Four particles on a line with contact forces, of masses 5, 5, 1 and 5

In the 1D continuum (ħ = 1), four particles with masses 5, 5, 1 and 5 have
H = p₁²/10 + p₂²/10 + p₃²/2 + p₄²/10 − δ(x₁₂) − δ(x₁₃) − 2δ(x₁₄) − δ(x₂₃) − 2δ(x₂₄) − δ(x₃₄).
E is the bottom of the spectrum at zero total momentum, with no exchange symmetry imposed. Here xᵢⱼ = xᵢ − xⱼ.

Final and intermediate bounds are rounded outwards (lower ones down, upper ones up). Percentage gaps come from the printed bounds.

1. Pairs. If the momentum k is conjugate to a separation x, the lowest level of ak² − gδ(x) is −g²/(4a). A sum of such terms is at least the sum of their minima, and repulsions can be dropped. If each particle splits its kinetic energy equally among its pairs, they get a = 1/15, 0.2, 1/15, 0.2, 1/15, 0.2, and E ≥ −(1/(1/15) + 3/0.2 + 2·4/(1/15))/4 = −37.5.

2. Local energy. The kinks of ψ = exp(−(5/6)(3|x₁₂| + |x₁₃| + 6|x₁₄| + |x₂₃| + 6|x₂₄| + |x₃₄|)) cancel every δ. With the particles in a given order, ψ decays along each gap at a rate that sums the coefficients across it. Let Q = Σ (change of rate at a particle)²/(its mass). With rates in units of 5/6, Hψ/ψ = −(25/72)Q. Up to symmetry the orders are
1234: rates 10, 14, 13; Q = 10²/5 + 4²/5 + 1² + 13²/5 = 58
1243: rates 10, 14, 3; Q = 10²/5 + 4²/5 + 11²/5 + 3² = 56.4
1324: rates 10, 11, 13; Q = 10²/5 + 1² + 2²/5 + 13²/5 = 55.6
1342: rates 10, 11, 10; Q = 10²/5 + 1² + 1²/5 + 10²/5 = 41.2
1423: rates 10, 11, 3; Q = 10²/5 + 1²/5 + 8²/5 + 3² = 42
3124: rates 3, 11, 13; Q = 3² + 8²/5 + 2²/5 + 13²/5 = 56.4
By Barta's inequality the worst order, 1234, gives E ≥ −(25/72)·58 = −725/36 ≥ −20.14.

3. The same ψ as a trial state. An order's weight is its relative multiplicity (1 unless marked) over the product of its rates:
Σ weights = 1/1820 + 1/420 + 1/1430 + 1/1100 + 1/330 + 1/429 ≤ 0.0099001,
Σ weights·Q = 58/1820 + 56.4/420 + 55.6/1430 + 41.2/1100 + 42/330 + 56.4/429 = 1629/3250 ≥ 0.50123,
so E ≤ −(25/72)·0.50123/0.0099001 ≤ −17.57.

Result: −20.14 ≤ E ≤ −17.57. Relative to the trial state's total binding, 17.57, the gaps are 113% (equal shares) and 14.6% (local energy). Orders equivalent to 1234 hold 5.5% of ψ², and those equivalent to 1423, with the largest weight, hold 30.6%.

The same argument bounds each pair of fragments. Their largest Q add up to one of these values, each shown for one split:
234 and 1: 7²/5 + 7²/5 = 19.6
124 and 3: 9²/5 + 3²/5 + 12²/5 = 46.8
123 and 4: 4²/5 + 2²/5 + 2² = 8
34 and 12: 1² + 1²/5 + 3²/5 + 3²/5 = 4.8
24 and 13: 6²/5 + 6²/5 + 1²/5 + 1² = 15.6
So the break-up threshold is at least −(25/72)·46.8 = −16.25, and the cluster is bound by at least 1.32.

Second case. Four particles with masses 5, 5, 1 and 5 have
H = p₁²/10 + p₂²/10 + p₃²/2 + p₄²/10 − 2δ(x₁₂) − 3δ(x₁₃) − 4δ(x₁₄) − 3δ(x₂₃) − 4δ(x₂₄) − 6δ(x₃₄).

1. Pairs. If each particle splits its kinetic energy equally among its pairs, they get a = 1/15, 0.2, 1/15, 0.2, 1/15, 0.2, and E ≥ −(4/(1/15) + 2·9/0.2 + 2·16/(1/15) + 36/0.2)/4 = −202.5.

2. Local energy. The kinks of ψ = exp(−(5/2)(2|x₁₂| + |x₁₃| + 4|x₁₄| + |x₂₃| + 4|x₂₄| + 2|x₃₄|)) cancel every δ. With rates in units of 5/2, Hψ/ψ = −(25/8)Q. Up to symmetry the orders are
1234: rates 7, 10, 10; Q = 7²/5 + 3²/5 + 10²/5 = 31.6
1243: rates 7, 10, 4; Q = 7²/5 + 3²/5 + 6²/5 + 4² = 34.8
1324: rates 7, 9, 10; Q = 7²/5 + 2² + 1²/5 + 10²/5 = 34
1342: rates 7, 9, 7; Q = 7²/5 + 2² + 2²/5 + 7²/5 = 24.4
1423: rates 7, 9, 4; Q = 7²/5 + 2²/5 + 5²/5 + 4² = 31.6
3124: rates 4, 9, 10; Q = 4² + 5²/5 + 1²/5 + 10²/5 = 41.2
By Barta's inequality the worst order, 3124, gives E ≥ −(25/8)·41.2 = −515/4 ≥ −128.8.

3. The same ψ as a trial state.
Σ weights = 1/700 + 1/280 + 1/630 + 1/441 + 1/252 + 1/360 = 172/11025 ≤ 0.015601,
Σ weights·Q = 31.6/700 + 34.8/280 + 34/630 + 24.4/441 + 31.6/252 + 41.2/360 ≥ 0.51856,
so E ≤ −(25/8)·0.51856/0.015601 ≤ −103.8.

Result: −128.8 ≤ E ≤ −103.8. Relative to the trial state's total binding, 103.8, the gaps are 95.1% (equal shares) and 24.1% (local energy). Orders equivalent to 3124 hold 17.8% of ψ², and those equivalent to 1423, with the largest weight, hold 25.4%.

The same argument bounds each pair of fragments. Their largest Q add up to one of these values, each shown for one split:
234 and 1: 3² + 3²/5 + 6²/5 = 18
124 and 3: 6²/5 + 2²/5 + 8²/5 = 20.8
123 and 4: 3²/5 + 1²/5 + 2² = 6
34 and 12: 2² + 2²/5 + 2²/5 + 2²/5 = 6.4
24 and 13: 4²/5 + 4²/5 + 1²/5 + 1² = 7.6
So the break-up threshold is at least −(25/8)·20.8 = −65, and the cluster is bound by at least 38.8.

Third case. Four particles with masses 5, 5, 1 and 5 have
H = p₁²/10 + p₂²/10 + p₃²/2 + p₄²/10 − δ(x₁₂) − 2δ(x₁₃) − 2δ(x₁₄) − 2δ(x₂₃) − 2δ(x₂₄) − δ(x₃₄).

1. Pairs. If each particle splits its kinetic energy equally among its pairs, they get a = 1/15, 0.2, 1/15, 0.2, 1/15, 0.2, and E ≥ −(1/(1/15) + 2·4/0.2 + 2·4/(1/15) + 1/0.2)/4 = −45.

2. Local energy. The kinks of ψ = exp(−(5/6)(3|x₁₂| + 2|x₁₃| + 6|x₁₄| + 2|x₂₃| + 6|x₂₄| + |x₃₄|)) cancel every δ. With rates in units of 5/6, Hψ/ψ = −(25/72)Q. Up to symmetry the orders are
1234: rates 11, 16, 13; Q = 11²/5 + 5²/5 + 3² + 13²/5 = 72
1243: rates 11, 16, 5; Q = 11²/5 + 5²/5 + 11²/5 + 5² = 78.4
1324: rates 11, 12, 13; Q = 11²/5 + 1² + 1²/5 + 13²/5 = 59.2
1342: rates 11, 12, 11; Q = 11²/5 + 1² + 1²/5 + 11²/5 = 49.6
1423: rates 11, 12, 5; Q = 11²/5 + 1²/5 + 7²/5 + 5² = 59.2
3124: rates 5, 12, 13; Q = 5² + 7²/5 + 1²/5 + 13²/5 = 68.8
By Barta's inequality the worst order, 1243, gives E ≥ −(25/72)·78.4 = −245/9 ≥ −27.23.

3. The same ψ as a trial state.
Σ weights = 1/2288 + 1/880 + 1/1716 + 1/1452 + 1/660 + 1/780 = 71/12584 ≤ 0.0056421,
Σ weights·Q = 72/2288 + 78.4/880 + 59.2/1716 + 49.6/1452 + 59.2/660 + 68.8/780 ≥ 0.36712,
so E ≤ −(25/72)·0.36712/0.0056421 ≤ −22.59.

Result: −27.23 ≤ E ≤ −22.59. Relative to the trial state's total binding, 22.59, the gaps are 99.2% (equal shares) and 20.5% (local energy). Orders equivalent to 1243 hold 20.1% of ψ², and those equivalent to 1423, with the largest weight, hold 26.9%.

The same argument bounds each pair of fragments. Their largest Q add up to one of these values, each shown for one split:
234 and 1: 8²/5 + 5²/5 + 3² = 26.8
124 and 3: 9²/5 + 3²/5 + 12²/5 = 46.8
123 and 4: 5²/5 + 1²/5 + 4² = 21.2
34 and 12: 1² + 1²/5 + 3²/5 + 3²/5 = 4.8
24 and 13: 6²/5 + 6²/5 + 2²/5 + 2² = 19.2
So the break-up threshold is at least −(25/72)·46.8 = −16.25, and the cluster is bound by at least 6.34.